Local-energy lower bounds in the M = 0⁺ sector of charges −1, −1, +3 with masses 3, 1, ∞ in a plane

Particles 1, 2 and 3 have charges −1, −1, +3 and masses 3, 1, ∞, and move in a continuous plane, with 1/r potentials. With ħ = 1,
H = p₁²/6 + p₂²/2 − 3/r₁ − 3/r₂ + 1/r₁₂,
where r₁ and r₂ are measured from particle 3.
The M = 0⁺ sector has angular momentum 0 and even parity under reflection. Its continuum starts at E∞ = −54, the 1s energy of the pair (1, 3). Bound the bottom E₁ of its spectrum from below without knowing any higher level, with gaps relative to the binding energy B = E∞ − E₁.

Bounds and the final range are rounded outwards (lower ends down, upper ends up). Gaps come from the printed numbers.

Barta's inequality. Take φ = exp(−S), which needn't be normalizable. Writing ψ = φf gives ⟨H⟩ = ∫ |φ|² Σᵢ|∇ᵢf|²/(2mᵢ) + ⟨Hφ/φ⟩, so E₁ is at least the infimum of the local energy Hφ/φ = V + Σᵢ(ΔᵢS − |∇ᵢS|²)/(2mᵢ). The poles of the potential V cancel if S's slope in each distance is exactly that pair's reduced mass times its attraction, divided by ½ (in a plane), here 3 × 3/0.5, 1 × 3/0.5 and −0.75 × 1/0.5. That gives S₀ = 18r₁ + 6r₂ − 1.5r₁₂ and, with θᵢ the angle at particle i,
Hφ/φ = −73.5 + 9 cos θ₁ + 9 cos θ₂.
This is least on a straight line, since a stationary triangle would need all three cosines' coefficients to share a strict sign. With particle 1, 2 or 3 in the middle it is −73.5, −73.5 or −55.5, so E₁ ≥ −73.5. Dropping the repulsion gives −72, which is better. From above, 126 Hylleraas terms give E₁ ≤ −62.980, which sets the scale B ≈ 8.980.

Cubic corrections. Take S = S₀ + P/(ℓ² + r₁² + r₂²) with ℓ = 0.2, where the cubic P leaves those slopes unchanged wherever two particles meet. Hφ/φ is concave in P, so the best P solves a convex problem. Its terms were dropped one at a time, always the one least missed on a sample of triangles. The table admits them in the reverse order, and gives the best bound so far:
term added | E₁ ≥ | gap/B
r₁₂² | −73.5 | 1.2
r₂(r₁² − r₁₂²) | −73.5 | 1.2
r₁³ | −69.47 | 0.72
r₂³ | −67.15 | 0.46
[r₁r₂(r₁ + r₂ − r₁₂) + r₁₂(r₁² + r₂²)/2] | −67.12 | 0.46
r₁(r₂² − r₁₂²) | −67.07 | 0.46
r₁₂³ | −66.26 | 0.37
r₁² | −66.16 | 0.35
r₁₂(r₁² − r₂²) | −66.16 | 0.35
r₂² | −66.15 | 0.35
With all the terms, ℓ = 0.03 gives −68, ℓ = 0.07 gives −66.91 and ℓ = 0.6 gives −66.99.

Certificates. Clearing denominators turns Hφ/φ − E into a polynomial of degree 11, and its Bernstein coefficients are checked to be nonnegative on boxes of size and shape that cover all triangles, however large. With P's coefficients rounded, which can cost a little,
P = 0.12r₁₂² − 2.3r₁³ − 0.68r₂(r₁² − r₁₂²) proves E₁ ≥ −69.72;
P = 0.15r₁₂² − 1.7r₁³ − 0.66r₂³ − 0.5r₂(r₁² − r₁₂²) proves E₁ ≥ −67.22;
P = 0.132r₁₂² − 2.36r₁³ − 1.42r₂³ − 0.7r₁₂³ − 0.766r₁(r₂² − r₁₂²) − 1.28r₂(r₁² − r₁₂²) + 1.44[r₁r₂(r₁ + r₂ − r₁₂) + r₁₂(r₁² + r₂²)/2] proves E₁ ≥ −66.3. On a few triangles, the local energy of S₀ compares as follows with that for the last P, whose three parts use the unrounded slopes:
r₁, r₂, r₁₂ | Hφ/φ for S₀ | S's three slopes | V | terms linear in S | quadratic term | Hφ/φ
0.07, 0.14, 0.07 | −73.5 | 17.7, 5.26, −0.813 | −50.0 | 53.7 | −67.2 | −63.5
0.07, 0.35, 0.28 | −73.5 | 18.0, 4.50, −0.0267 | −47.9 | 49.2 | −64.4 | −63.1
0.14, 0.07, 0.07 | −73.5 | 16.4, 6.07, −0.891 | −50.0 | 54.9 | −64.5 | −59.6
0.14, 0.21, 0.28 | −59.4 | 17.1, 5.42, −0.310 | −32.1 | 27.8 | −60.7 | −65.0
0.14, 0.7, 0.7 | −63.8 | 18.0, 4.48, −0.0696 | −24.3 | 24.0 | −63.9 | −64.2
0.21, 0.28, 0.35 | −60.9 | 16.7, 5.42, −0.256 | −22.1 | 18.3 | −59.3 | −63.1
0.35, 0.14, 0.28 | −68.0 | 15.4, 6.59, −0.448 | −26.4 | 29.3 | −60.4 | −57.5
0.42, 0.56, 0.7 | −60.9 | 16.6, 5.49, −0.323 | −11.1 | 8.6 | −58.3 | −60.8

What holds the cubic bound down at ℓ = 0.2. The dual optimum (uncertified) is a distribution over the triangles where Hφ/φ is least. Each row merges nearby triangles and shows the heaviest:
weight | r₁, r₂, r₁₂
45% | 0.087, 0.178, 0.244
26% | 0.009, 0.126, 0.117 (flat)
17% | infinitely large, as 1.00 : 0.60 : 0.40 (flat)
12% | 0.0633, ≈ 0, 0.0633 (flat)
< 1% | all others

Higher degrees. Take S = S₀ + P/(ℓ² + r₁² + r₂²)ⁿ, with P of degree 2n + 1 and ℓ from a coarse scan:
n | coefficients | ℓ | E₁ ≥ | gap/B | seconds
1 | 10 | 0.2 | −66.15 | 0.35 | 1
2 | 40 | 0.1 | −63.511 | 0.059 | 4
3 | 98 | 0.1 | −63.107 | 0.014 | 30
So −63.107 ≤ E₁ ≤ −62.980. The binding energy lies between 8.980 and 9.107.